Glauber dynamics of a lattice gas on the rectangular lattice

Every site of the rectangular lattice (each site has 2 horizontal bonds and 2 vertical bonds) has a particle (●) or none (○). A configuration's weight has a factor 1/3 per horizontal bond with both ends occupied, 0 per vertical bond with both ends occupied and 2/3 per particle. At rate 1 each site is redrawn given the rest. Bound the generator's least nonzero decay rate Δ, for all large periodic systems whose sides are multiples of 6 cells.

All bounds and ranges are rounded outwards (lower limits down, upper ones up). The percentage width comes from the printed bounds.

Dobrushin's bound. A one-site difference between two coupled copies heals at rate 1. It spreads to a neighbour no faster than its influence, the total variation by which it changes that neighbour's law. So Δ ≥ 1 − Σ influence. Throughout, outside neighbours are treated as independent, even if shared or adjacent, which only adds cases. A site's law, as one neighbour (the partner) changes, with one row for each value of its odds:
other neighbours | odds ●:○ without the partner | P(●) if the partner is ●, ○ | influence
horizontal bond:
horizontal ●, vertical ●● | 0:1 | 0, 0 | 0
horizontal ●, vertical ○○ | 2:9 | 2/29, 2/11 | 36/319
horizontal ○, vertical ○○ | 2:3 | 2/11, 2/5 | 12/55
vertical bond:
horizontal ●●, vertical ● | 0:1 | 0, 0 | 0
horizontal ●●, vertical ○ | 2:27 | 0, 2/29 | 2/29
horizontal ●○, vertical ○ | 2:9 | 0, 2/11 | 2/11
horizontal ○○, vertical ○ | 2:3 | 0, 2/5 | 2/5
Here 1 − (2·12/55 + 2·2/5) is −13/55, so it fails.

Pairs. Minus the generator is a sum H of projectors hₓ = 1 − (conditional average over site x), which commute unless adjacent, so H² ≥ H + Σ{h,h′} over bonds. Also {h,h′} ≥ −c(h + h′), with c the two sites' maximal correlation given the rest. The largest distinct values:
bond | their odds without each other | joint weights | c²
horizontal | 2:3, 2:3 | [[4,18], [18,27]] | 216²/(22·45·22·45) = 144/3025
vertical | 2:3, 2:3 | [[0,2], [2,3]] | 4²/(2·5·2·5) = 4/25
So the largest c on each bond equals the largest influence, and this gains nothing on Dobrushin.

Clusters. A semidefinite program shares the products in H² among the bonds and the connected sets of k sites, so that each set's Σb{h,h′} + Σah is ≥ 0 for every boundary. Then Δ ≥ 1 − Σa, summed over the sets that contain a site.
k | shapes | boundary cases | Δ ≥ (each a constant) | Δ ≥ (each a depends on the neighbours) | unknowns in the latter | seconds
2 | 2 | 14 | fails (≈ −0.24) | fails (≈ −0.023) | 7 | 0.03
3 | 3 | 90 | fails (≈ −0.019) | 0.107 | 38 | 0.1
4 | 9 | 545 | 0.117 | 0.178 | 129 | 2
Without the positive products of non-neighbours, k = 4 gives 0.0408.

Upper bound. Δ ≤ ⟨H²⟩/⟨H⟩ for any test function. Take Σεₓuₓ, with u = 1, 0 on ●, ○ and ε alternating in sign. With dₓ = hₓuₓ, the ratio is 1 + 2Σ_bonds Re(ε*ε′)⟨dd′⟩/Σ_sites |ε|²⟨d²⟩. Each average lies between its extremes over all boundary conditions of a surrounding patch:
patch | ⟨d²⟩ | ⟨dd′⟩ horizontal | ⟨dd′⟩ vertical | Δ ≤
8 sites (0.02 s) | 0.077 to 0.235 | 0.0076 to 0.0459 | 0.0176 to 0.0686 | 0.786
10 sites (0.03 s) | 0.077 to 0.225 | 0.0076 to 0.0447 | 0.0176 to 0.0628 | 0.776
14 sites (0.06 s) | 0.077 to 0.163 | 0.0076 to 0.0296 | 0.0176 to 0.0535 | 0.691
20 sites (1 s) | 0.097 to 0.163 | 0.0081 to 0.0181 | 0.0189 to 0.035 | 0.669
Per cell, the last is 1 + (−2·0.0081 − 2·0.0189)/(0.163). So 0.178 ≤ Δ ≤ 0.669, a width of 73% of the upper bound.